Two electrons and a fixed charge of 1.5: a lower bound from the local energy, built term by term

Electrons 1 and 2 move around a fixed nucleus of charge 1.5. Their distances from it are a and b, and from each other u, and ∇ acts on the coordinates of both. E is the ground-state energy. In atomic units
  H = −∇²/2 + V, with V = −3/(2a) − 3/(2b) + 1/u.
A large variational calculation gives E ≈ −1.46528 (computed), and the continuum starts at −1.125. The task is to prove a lower bound without a basis set.

The configurations are |a − b| ≤ u ≤ a + b. The cosines of the triangle's angles at 1, 2 and the nucleus are c₁ = (a² + u² − b²)/(2au), c₂ = (b² + u² − a²)/(2bu) and c = (a² + b² − u²)/(2ab). The lowest state is unique and has no nodes, so it is a function of a, b and u that is symmetric in a and b. With Δ = ∇²,
  |∇a|² = 1, |∇b|² = 1, |∇u|² = 2, ∇a·∇b = 0, ∇a·∇u = c₁, ∇b·∇u = c₂, Δa = 2/a, Δb = 2/b, Δu = 4/u.

The local energy of φ = exp(−S) is
  W = Hφ/φ = V + ΔS/2 − |∇S|²/2.
For any state ψ of this form, integration by parts gives ⟨ψ|H − W|ψ⟩ = ∫|∇ψ − ψ∇φ/φ|²/2 ≥ 0, so E ≥ inf W (Barta's inequality). Here S must be finite inside the region. It may have cusps, but no kink across a surface, which would add a delta function to W. W is concave in the coefficients of S, so optimizing them is a convex problem with one constraint for each configuration, and only a few constraints are active. Adding a multiple of f to S changes W at the rate Δf/2 − ∇S·∇f. It can raise the best bound by at most its coefficient times the sum of these rates, weighted by the active constraints' Lagrange multipliers. Limits are for ε → 0⁺. Where W diverges, the constraint is that its leading coefficient is not negative, and the rates are those of that coefficient. The rates use the printed coefficients. Multipliers and optimized values are only computed. The multipliers add up to 1, apart from those where W diverges, and negligible ones are left out. “Proved” means that W ≥ the bound, with its denominators cleared, was verified rigorously for all configurations by Bernstein subdivision. Proved bounds are rounded down, and the gaps and their percentages come from the bounds and E as printed.

Start with S = α(a + b) + βu, for which
  W = (2α − 3)/(2a) + (2α − 3)/(2b) + (2β + 1)/u − α² − β² − αβc₁ − αβc₂.
With β = 0 and α = 1.5, E ≥ −2.25 is proved, which leaves a gap of 0.78 to the computed E.
At the optimum, the active constraints are:
  (1) a = 1/ε + 1, b = 1, u = 1/ε (electron 1 far away, in line on the same side of the nucleus): W → −α² − β² + α − 3/2, multiplier 1
  (2) a = 1 + ε, b = ε, u = 1 (electron 2 at the nucleus, in line on the same side of the nucleus): εW → α − 3/2, multiplier 2
Constraint (1) lies on a = 1/ε + b, u = 1/ε, where
  W → (2α − 3)/(2b) − (α + β)²/2 − (α − β)²/2.

Each new term comes from a scan of simple ones, with constants sized from the variational wave function. Every candidate in turn is added, with all the coefficients roughly optimized, and one is picked by how much of the gap it closes, with a penalty for a long Δf. The other candidates shown are sampled afterwards, favouring those that gain, but leaving out any that beat it or nearly tie. Pairs of the candidates shown are tried too, though some may be skipped. A pair is kept only if it looks clearly better than those tried that include the term picked and have no tiny coefficient. The search also tries dropping a term that it added earlier, or changing any constant in it. These tries are reported only when they are adopted.

Round 1. About 120 candidates are tried for a term γf, including these:
  f = u²/(5 + u), Δf = 12/(5 + u) − 12u/(5 + u)² + 4u²/(5 + u)³.
  f = ln(5 + a) + ln(5 + b), Δf = 2/(a(5 + a)) − 1/(5 + a)² + 2/(b(5 + b)) − 1/(5 + b)².
  f = b²/(a + u) + a²/(b + u), Δf = 6/(a + u) − 2b²/(a(a + u)²) − 4b²/(u(a + u)²) − 4bc₂/(a + u)² + 2b²(3 + 2c₁)/(a + u)³ + 6/(b + u) − 2a²/(b(b + u)²) − 4a²/(u(b + u)²) − 4ac₁/(b + u)² + 2a²(3 + 2c₂)/(b + u)³.
  f = ln(20 + a + b + u), Δf = 2/(a(20 + a + b + u)) + 2/(b(20 + a + b + u)) + 4/(u(20 + a + b + u)) − 2(2 + c₁ + c₂)/(20 + a + b + u)².
  f = ab/(a + b + u), Δf = 2a/(b(a + b + u)) + 2b/(a(a + b + u)) − 2a(2 + c₂)/(a + b + u)² − 4ab/(u(a + b + u)²) − 2b(2 + c₁)/(a + b + u)² + 4ab(2 + c₁ + c₂)/(a + b + u)³.
  f = u², Δf = 12. It makes ε²W → −4γ² at a = 1/ε + 1, b = 1, u = 1/ε, so γ = 0.
The rates are left out, because not all their weighted sums are reliable.
With all the coefficients optimized again:
  f | best γ | bound
  u²/(5 + u) | no gain (meaning under about 1% of what is left to gain)
  ln(5 + a) + ln(5 + b) | 6.7 | −1.72
  b²/(a + u) + a²/(b + u) | −0.12 | −1.86
  ln(20 + a + b + u) | no gain
  ab/(a + b + u) | 0.62 | −1.85
Keep ln(5 + a) + ln(5 + b), so that S = α(a + b) + βu + γ(ln(5 + a) + ln(5 + b)).
With γ = 7, β = −0.06 and α = 0.2, E ≥ −1.73 is proved, which leaves a gap of 0.26.
At the optimum, the active constraints are:
  (1) a = 2.89, b = 0.37, u = 2.52 (in line on the same side of the nucleus): multiplier 0.54
  (2) a = 0.97, b = 0.97, u = 1.94 (in line on opposite sides of the nucleus): multiplier 0.46
Constraint (1) lies on a = b + ℓ, u = ℓ for some ℓ, where
  W = (2α − 3)/(2b) + (2β + 1)/ℓ + γ/(b(5 + b)) − γ/(2(5 + b)²) + γ/((5 + b + ℓ)(b + ℓ)) − γ/(2(5 + b + ℓ)²) + (2α − 3)/(2(b + ℓ)) − (α + β + γ/(5 + b + ℓ))²/2 − (α − β + γ/(5 + b))²/2.

Round 2. About 120 candidates are tried for a term δf, including these:
  f = b/(10 + a + u) + a/(10 + b + u).
  f = b²/(1 + a + u) + a²/(1 + b + u).
  f = b(a − u)/(1 + a + u) + a(b − u)/(1 + b + u).
  f = ln(3 + a + u) + ln(3 + b + u), Δf = 2/(a(3 + a + u)) + 4/(u(3 + a + u)) − (3 + 2c₁)/(3 + a + u)² + 2/(b(3 + b + u)) + 4/(u(3 + b + u)) − (3 + 2c₂)/(3 + b + u)².
  f = ln(3 + a² + u²) + ln(3 + b² + u²), Δf = 18/(3 + a² + u²) − 4a²/(3 + a² + u²)² − 8u²/(3 + a² + u²)² − 8auc₁/(3 + a² + u²)² + 18/(3 + b² + u²) − 4b²/(3 + b² + u²)² − 8u²/(3 + b² + u²)² − 8buc₂/(3 + b² + u²)².
  f = (b − u)²/(0.5 + a)² + (a − u)²/(0.5 + b)².
With all the coefficients optimized again:
  f | rates at (1), (2) | weighted sum | best δ | bound
  b/(10 + a + u) + a/(10 + b + u) | −0.023, −0.029 | −0.026 | −4.5 | −1.658
  b²/(1 + a + u) + a²/(1 + b + u) | −2.1, 0.37 | −0.96 | −0.25 | −1.595
  b(a − u)/(1 + a + u) + a(b − u)/(1 + b + u) | 1.3, 0.14 | 0.77 | 0.094 | −1.667
  ln(3 + a + u) + ln(3 + b + u) | 0.45, −0.78 | −0.12 | −0.64 | −1.681
  ln(3 + a² + u²) + ln(3 + b² + u²) | 0.97, −1.8 | −0.30 | −0.20 | −1.676
  (b − u)²/(0.5 + a)² + (a − u)²/(0.5 + b)² | −2.1, −2.3 | −2.2 | −0.013 | −1.700
Keep b²/(1 + a + u) + a²/(1 + b + u), so that S = α(a + b) + βu + γ(ln(5 + a) + ln(5 + b)) + δ(b²/(1 + a + u) + a²/(1 + b + u)).
With δ = −0.25, γ = 2, β = −0.2 and α = 1.1, E ≥ −1.597 is proved, which leaves a gap of 0.13.
At the optimum, the active constraints are:
  (1) a = 1.91, b = 0.55, u = 1.87 (78° apart as seen from the nucleus): multiplier 0.95
  (2) a = 1/ε + 1.5, b = 1.5, u = 1/ε + 3 (electron 1 far away, in line on opposite sides of the nucleus): multiplier 0.05
  (3) a = ε + ε², b = ε², u = ε (both at the nucleus, in line on the same side of the nucleus): ε²W → α + γ/5 − 3/2, multiplier 0.18
Constraint (2) lies on a = 1/ε + 0.5ℓ, b = 0.5ℓ, u = 1/ε + ℓ for some ℓ, where
  W → (2α − 2δ − 3)/ℓ − (α + β + δ)²/2 + 2γ/(ℓ(5 + 0.5ℓ)) − γ/(2(5 + 0.5ℓ)²) − (α + β − 2δ + γ/(5 + 0.5ℓ))²/2.

Round 3. About 120 candidates are tried for a term ηf, including these:
  f = ln(20 + u²), Δf = 12/(20 + u²) − 8u²/(20 + u²)².
  f = ln(0.5 + a − b + u) + ln(0.5 − a + b + u).
  f = b(a − u)/(10 + a + u) + a(b − u)/(10 + b + u).
  f = (a − u)²/(1 + a + u) + (b − u)²/(1 + b + u).
  f = (b − u)²/(5 + a)² + (a − u)²/(5 + b)².
  f = (b − u)²/(1 + a)² + (a − u)²/(1 + b)².
  f = u²/(3 + a + b)², Δf = 12/(3 + a + b)² − 4u²/(a(3 + a + b)³) − 4u²/(b(3 + a + b)³) − 8u(c₁ + c₂)/(3 + a + b)³ + 12u²/(3 + a + b)⁴.
With all the coefficients optimized again:
  f | rates at (1), (2), (3) | weighted sum | best η | bound
  ln(20 + u²) | 0.081, 0, 0 | 0.077 | 0.52 | −1.568
  ln(0.5 + a − b + u) + ln(0.5 − a + b + u) | −0.54, −0.95, 0 | −0.56 | −0.020 | −1.586
  b(a − u)/(10 + a + u) + a(b − u)/(10 + b + u) | 0.0051, −1.4, 0 | −0.065 | −0.084 | −1.591
  (a − u)²/(1 + a + u) + (b − u)²/(1 + b + u) | 0.73, 0.77, 0 | 0.73 | 0.12 | −1.534
  (b − u)²/(5 + a)² + (a − u)²/(5 + b)² | 0.074, −0.099, 0 | 0.065 | 0.74 | −1.559
  (b − u)²/(1 + a)² + (a − u)²/(1 + b)² | 0.64, −0.57, 0 | 0.58 | 0.033 | −1.579
  u²/(3 + a + b)² | 0.065, 0, 0 | 0.062 | 0.74 | −1.562
Keep (a − u)²/(1 + a + u) + (b − u)²/(1 + b + u), so that S = α(a + b) + βu + γ(ln(5 + a) + ln(5 + b)) + δ(b²/(1 + a + u) + a²/(1 + b + u)) + η((a − u)²/(1 + a + u) + (b − u)²/(1 + b + u)).
With η = 0.12, δ = −0.34, γ = 2.3, β = −0.34 and α = 1.14, E ≥ −1.537 is proved, which leaves a gap of 0.072.
At the optimum, the active constraints are:
  (1) a = 1.71, b = 0.64, u = 1.53 (63° apart as seen from the nucleus): multiplier 0.71
  (2) a = 2.87, b = 0.31, u = 3.18 (in line on opposite sides of the nucleus): multiplier 0.22
  (3) a = 1/ε + 0.8, b = 0.8, u = 1/ε + 1.6 (electron 1 far away, in line on opposite sides of the nucleus): multiplier 0.07

Round 4. About 120 candidates are tried for a term ζf, including these:
  f = (a − b)²/(2 + u)², Δf = 4(a − b)/(a(2 + u)²) − 4(a − b)/(b(2 + u)²) + 4/(2 + u)² − 8(a − b)²/(u(2 + u)³) + 8(a − b)(c₂ − c₁)/(2 + u)³ + 12(a − b)²/(2 + u)⁴.
  f = ln(5 + u), Δf = 4/(u(5 + u)) − 2/(5 + u)².
  f = (a − b)²/(1 + a + b), Δf = 4(a − b)/(a(1 + a + b)) − 4(a − b)/(b(1 + a + b)) + 4/(1 + a + b) − 2(a − b)²/(a(1 + a + b)²) − 2(a − b)²/(b(1 + a + b)²) + 4(a − b)²/(1 + a + b)³.
  f = ln(2 + (a − b)²), Δf = 4(a − b)/(a(2 + (a − b)²)) − 4(a − b)/(b(2 + (a − b)²)) + 4/(2 + (a − b)²) − 8(a − b)²/(2 + (a − b)²)².
  f = b/(3 + a + u) + a/(3 + b + u).
  f = 1/(1 + a + u) + 1/(1 + b + u), Δf = −2/(a(1 + a + u)²) − 4/(u(1 + a + u)²) + 2(3 + 2c₁)/(1 + a + u)³ − 2/(b(1 + b + u)²) − 4/(u(1 + b + u)²) + 2(3 + 2c₂)/(1 + b + u)³.
  f = (b − u)³/(5 + a)² + (a − u)³/(5 + b)².
With all the coefficients optimized again:
  f | rates at (1), (2), (3) | weighted sum | best ζ | bound
  (a − b)²/(2 + u)² | −0.012, −0.17, 0 | −0.046 | −0.15 | −1.531
  ln(5 + u) | 0.092, −0.22, 0 | 0.017 | 0.43 | −1.531
  (a − b)²/(1 + a + b) | 0.40, −2.7, 0.58 | −0.27 | −0.028 | −1.531
  ln(2 + (a − b)²) | −0.14, −1.6, 0 | −0.45 | −0.046 | −1.522
  b/(3 + a + u) + a/(3 + b + u) | −0.10, 0.13, 0 | −0.042 | −0.43 | −1.519
  1/(1 + a + u) + 1/(1 + b + u) | 0.048, 0.11, 0 | 0.058 | 0.080 | −1.530
  (b − u)³/(5 + a)² + (a − u)³/(5 + b)² | −0.20, 1.3, 4.4 | 0.45 | 0.022 | −1.528
Keep b/(3 + a + u) + a/(3 + b + u), so that S = α(a + b) + βu + γ(ln(5 + a) + ln(5 + b)) + δ(b²/(1 + a + u) + a²/(1 + b + u)) + η((a − u)²/(1 + a + u) + (b − u)²/(1 + b + u)) + ζ(b/(3 + a + u) + a/(3 + b + u)).
With ζ = −0.4, η = 0.13, δ = −0.343, γ = 2.3, β = −0.37 and α = 1.191, E ≥ −1.521 is proved, which leaves a gap of 0.056.
At the optimum, the active constraints are:
  (1) a = 1.64, b = 0.56, u = 1.7 (86° apart as seen from the nucleus): multiplier 0.81
  (2) a = 5.05, b = 0.45, u = 5.5 (in line on opposite sides of the nucleus): multiplier 0.08
  (3) a = 3.8, b = 2.4, u = 1.4 (in line on the same side of the nucleus): multiplier 0.08
  (4) a = 1/ε + 0.9, b = 0.9, u = 1/ε + 1.8 (electron 1 far away, in line on opposite sides of the nucleus): multiplier 0.03
  (5) a = 0.3 + ε, b = ε, u = 0.3 (electron 2 at the nucleus, in line on the same side of the nucleus): εW → α + γ/5 − 9δ/169 + 545ζ/2178 − 87η/169 − 3/2, multiplier 0.15

Round 5. About 110 candidates are tried for a term κf, including these:
  f = 1/(3 + a + u) + 1/(3 + b + u), Δf = −2/(a(3 + a + u)²) − 4/(u(3 + a + u)²) + 2(3 + 2c₁)/(3 + a + u)³ − 2/(b(3 + b + u)²) − 4/(u(3 + b + u)²) + 2(3 + 2c₂)/(3 + b + u)³.
  f = u²/(2 + u), Δf = 12/(2 + u) − 12u/(2 + u)² + 4u²/(2 + u)³.
  f = 1/(5 + a + b + u), Δf = −2/(a(5 + a + b + u)²) − 2/(b(5 + a + b + u)²) − 4/(u(5 + a + b + u)²) + 4(2 + c₁ + c₂)/(5 + a + b + u)³.
  f = ln(5 + u²), Δf = 12/(5 + u²) − 8u²/(5 + u²)².
  f = ln(0.5 + a − b + u) + ln(0.5 − a + b + u).
With all the coefficients optimized again:
  f | rates at (1), (2), (3), (4), (5) | weighted sum | best κ | bound
  1/(3 + a + u) + 1/(3 + b + u) | 0.035, 0.038, −0.039, 0, −0.092 | 0.014 | no gain
  u²/(2 + u) | 0.20, −1.8, 1.8, −2.2, 0 | 0.096 | 0.034 | −1.518
  1/(5 + a + b + u) | 0.0081, 0.0091, −0.0017, 0, −0.032 | 0.0024 | no gain
  ln(5 + u²) | 0.094, −0.65, 1.1, 0, 0 | 0.11 | 0.059 | −1.515
  ln(0.5 + a − b + u) + ln(0.5 − a + b + u) | −0.80, −1.8, 3.8, −1.3, 1.1 | −0.36 | −0.014 | −1.516
Keep ln(5 + u²), so that S = α(a + b) + βu + γ(ln(5 + a) + ln(5 + b)) + δ(b²/(1 + a + u) + a²/(1 + b + u)) + η((a − u)²/(1 + a + u) + (b − u)²/(1 + b + u)) + ζ(b/(3 + a + u) + a/(3 + b + u)) + κ ln(5 + u²).
With κ = 0.06, ζ = −0.4, η = 0.128, δ = −0.36, γ = 2, β = −0.399 and α = 1.247, E ≥ −1.516 is proved, which leaves a gap of 0.051.
At the optimum, the active constraints are:
  (1) a = 2.05, b = 0.63, u = 2.06 (82° apart as seen from the nucleus): multiplier 0.79
  (2) a = 2.35, b = 0.35, u = 2.7 (in line on opposite sides of the nucleus): multiplier 0.11
  (3) a = 1.12, b = 0.94, u = 0.49 (26° apart as seen from the nucleus): multiplier 0.06
  (4) a = 1/ε + 1.05, b = 1.05, u = 1/ε + 2.1 (electron 1 far away, in line on opposite sides of the nucleus): multiplier 0.04
  (5) a = 0.3 + ε, b = ε, u = 0.3 (electron 2 at the nucleus, in line on the same side of the nucleus): εW → α + γ/5 − 9δ/169 + 545ζ/2178 − 87η/169 − 3/2, multiplier 0.21

Round 6. About 90 candidates are tried for a term νf, including these:
  f = ln(20 + a + b + u).
  f = ab/(2 + a + b + u), Δf = 2a/(b(2 + a + b + u)) + 2b/(a(2 + a + b + u)) − 2a(2 + c₂)/(2 + a + b + u)² − 4ab/(u(2 + a + b + u)²) − 2b(2 + c₁)/(2 + a + b + u)² + 4ab(2 + c₁ + c₂)/(2 + a + b + u)³.
  f = ln(5 + u).
  f = ln(5 + (a − b)²), Δf = 4(a − b)/(a(5 + (a − b)²)) − 4(a − b)/(b(5 + (a − b)²)) + 4/(5 + (a − b)²) − 8(a − b)²/(5 + (a − b)²)².
With all the coefficients optimized again:
  f | rates at (1), (2), (3), (4), (5) | weighted sum | best ν | bound
  ln(20 + a + b + u) | −0.018, −0.029, 0.16, 0, 0.049 | 0.0025 | 0.37 | −1.515
  ab/(2 + a + b + u) | −0.045, 0.37, −0.38, −0.35, 0.12 | −0.0065 | no gain
  ln(5 + u) | −0.021, −0.22, 0.74, 0, 0 | 0.0036 | no gain
  ln(5 + (a − b)²) | −0.11, −0.85, 0.41, 0, −0.12 | −0.18 | −0.13 | −1.500
Keep ln(5 + (a − b)²), so that S = α(a + b) + βu + γ(ln(5 + a) + ln(5 + b)) + δ(b²/(1 + a + u) + a²/(1 + b + u)) + η((a − u)²/(1 + a + u) + (b − u)²/(1 + b + u)) + ζ(b/(3 + a + u) + a/(3 + b + u)) + κ ln(5 + u²) + ν ln(5 + (a − b)²).
With ν = −0.13, κ = 0.2, ζ = 0.1, η = 0.095, δ = −0.29, γ = 1.01, β = −0.38 and α = 1.294, E ≥ −1.502 is proved, which leaves a gap of 0.037.

In all, S = 1.294(a + b) − 0.38u + 1.01(ln(5 + a) + ln(5 + b)) − 0.29(b²/(1 + a + u) + a²/(1 + b + u)) + 0.095((a − u)²/(1 + a + u) + (b − u)²/(1 + b + u)) + 0.1(b/(3 + a + u) + a/(3 + b + u)) + 0.2 ln(5 + u²) − 0.13 ln(5 + (a − b)²)
gives E ≥ −1.502. The gap is 4.7% of the first one, and 11% of the binding energy. Optimized, all the terms give −1.500, and leaving out one that was added earlier would give:
  without ln(5 + a) + ln(5 + b): −1.510
  without b²/(1 + a + u) + a²/(1 + b + u): −1.653
  without (a − u)²/(1 + a + u) + (b − u)²/(1 + b + u): −1.544
  without b/(3 + a + u) + a/(3 + b + u): −1.501
  without ln(5 + u²): −1.517